Glauber dynamics of the Blume–Capel model on the star lattice 3.12.12

Every site of the star lattice 3.12.12 (each site has 2 triangle bonds and 1 linking bond) has a spin +, 0 or −. A configuration's weight has a factor 3/5 per triangle bond that is ++ or −− (its inverse if +−) and 1/2 per linking bond that is ++ or −− (its inverse if +−). At rate 1 each site is redrawn given the rest. Bound the generator's least nonzero decay rate Δ, for all large periodic systems whose sides are multiples of 6 cells.

All bounds and ranges are rounded outwards (lower limits down, upper ones up). The percentage width comes from the printed bounds.

Dobrushin's bound. A one-site difference between two coupled copies heals at rate 1. It spreads to a neighbour no faster than its influence, the total variation by which it changes that neighbour's law. So Δ ≥ 1 − Σ influence. Throughout, outside neighbours are treated as independent, even if shared or adjacent, which only adds cases. A site's law, as one neighbour (the partner) changes, with one row for each value of its odds, up to symmetry:
other neighbours | odds +:0:− without the partner | odds if the partner is +, 0, − | influence (decimals rounded up)
triangle bond:
triangle 0, linking 0 | 1:1:1 | 9:15:25, 1:1:1, 25:15:9 | 16/49
triangle 0, linking + | 1:2:4 | 9:30:100, 1:2:4, 25:30:36 | 0.3239
triangle +, linking − | 36:30:25 | 324:450:625, 36:30:25, 4:2:1 | 3328/9793
triangle +, linking 0 | 9:15:25 | 81:225:625, 9:15:25, 1:1:1 | 944/2793
triangle +, linking + | 9:30:100 | 81:450:2500, 9:30:100, 1:2:4 | 768/3031
linking bond:
triangle +− | 1:1:1 | 1:2:4, 1:1:1, 4:2:1 | 3/7
triangle +0 | 9:15:25 | 9:30:100, 9:15:25, 36:30:25 | 0.4447
triangle ++ | 81:225:625 | 81:450:2500, 81:225:625, 324:450:625 | 0.3781
With the largest influences rounded up, 1 − (2·0.3399 + 1·0.4447) is about −0.12, so it fails.

Pairs. Minus the generator is a sum H of projectors hₓ = 1 − (conditional average over site x), which commute unless adjacent, so H² ≥ H + Σ{h,h′} over bonds. Also {h,h′} ≥ −c(h + h′), with c the two sites' maximal correlation given the rest. The largest distinct values:
bond | their odds without each other | joint weights | c²
triangle | 36:30:25, 36:30:25 | [[1296,1800,2500], [1800,1500,1250], [2500,1250,625]] | 0.104
triangle | 36:30:25, 1:1:1 | [[324,540,900], [450,450,450], [625,375,225]] | 0.105
triangle | 36:30:25, 25:30:36 | [[324,648,1296], [450,540,648], [625,450,324]] | 0.103
triangle | 1:1:1, 1:1:1 | [[9,15,25], [15,15,15], [25,15,9]] | 256/2401
linking | 9:15:25, 9:15:25 | [[81,270,900], [270,450,750], [900,750,625]] | 0.157
linking | 9:15:25, 1:1:1 | [[9,18,36], [30,30,30], [100,50,25]] | 0.166
linking | 9:15:25, 25:15:9 | [[225,270,324], [750,450,270], [2500,750,225]] | 0.143
linking | 1:1:1, 1:1:1 | [[1,2,4], [2,2,2], [4,2,1]] | 9/49
So c ≤ 16/49 on triangle bonds and 3/7 on linking bonds. Then 1 − (2·16/49 + 1·3/7) is −4/49, so it fails.

The coefficient of h may depend on the other sites, which h leaves alone. An exact check shows {h,h′} + ah + a′h′ ≥ 0 with these a, listed by the site's odds without its partner, for partner +, 0, −:
linking bond: 81:225:625 → 0.498, 0.282, 0.304; 625:225:81 → 0.304, 0.282, 0.498; 9:15:25 → 0.497, 0.353, 0.391; 25:15:9 → 0.391, 0.353, 0.497; 1:1:1 → 0.451, 0.389, 0.451
triangle bond: 9:30:100 → 0.239, 0.177, 0.203; 36:30:25 → 0.336, 0.309, 0.322; 25:30:36 → 0.322, 0.309, 0.336; 25:15:9 → 0.293, 0.278, 0.347; 100:30:9 → 0.203, 0.177, 0.239; 9:15:25 → 0.347, 0.278, 0.293; 1:2:4 → 0.302, 0.263, 0.276; 4:2:1 → 0.276, 0.263, 0.302; 1:1:1 → 0.345, 0.293, 0.345
Over its bonds, a site's a add up, for example, to 0.353 + 0.278 + 0.345 = 0.976 amid triangle +0, linking 0; 0.391 + 0.309 + 0.276 = 0.976 amid triangle +0, linking −; 0.451 + 0.203 + 0.322 = 0.976 amid triangle +−, linking +; 0.389 + 0.293 + 0.293 = 0.975 amid triangle +−, linking 0; 0.451 + 0.322 + 0.203 = 0.976 amid triangle +−, linking −; 0.451 + 2·0.263 = 0.977 amid triangle 00, linking −; 0.391 + 0.309 + 0.276 = 0.976 amid triangle 0−, linking +; 0.353 + 0.278 + 0.345 = 0.976 amid triangle 0−, linking 0. The largest possible sum is 0.977, so Δ ≥ 0.023.

Clusters. A semidefinite program shares the products in H² among the bonds and the connected sets of k sites, so that each set's Σb{h,h′} + Σah is ≥ 0 for every boundary. Then Δ ≥ 1 − Σa, summed over the sets that contain a site.
k | shapes | boundary cases | Δ ≥ (each a constant) | Δ ≥ (each a depends on the neighbours) | unknowns in the latter | seconds
2 | 2 | 60 | fails (≈ −0.082) | 0.0254 | 42 | 0.07
3 | 2 | 205 | 0.275 | 0.322 | 133 | 3
Without the positive products of non-neighbours, k = 3 gives 0.317.

Upper bound. Δ ≤ ⟨H²⟩/⟨H⟩ for any test function. Take Σεₓuₓ, with u = 1, 0, −1 on +, 0, − and ε having phases in multiples of π/3 whose differences have mean cosine −1/2 on triangle bonds and −1 on linking bonds (averaging over the pattern's symmetric images gives every such bond that mean). With dₓ = hₓuₓ, the ratio is 1 + 2Σ_bonds Re(ε*ε′)⟨dd′⟩/Σ_sites |ε|²⟨d²⟩. Each average lies between its extremes over all boundary conditions of a surrounding patch:
patch | ⟨d²⟩ | ⟨dd′⟩ triangle | ⟨dd′⟩ linking | Δ ≤
6 sites (0.02 s) | 0.462 to 0.529 | 0.123 to 0.144 | 0.172 to 0.208 | 0.443
10 sites (0.04 s) | 0.495 to 0.513 | 0.13 to 0.137 | 0.187 to 0.201 | 0.383
12 sites (0.2 s) | 0.501 to 0.511 | 0.131 to 0.135 | 0.189 to 0.199 | 0.374
Per cell, the last is 1 + (−6·0.131 − 6·0.189)/(6·0.511). So 0.322 ≤ Δ ≤ 0.374, a width of 14% of the upper bound.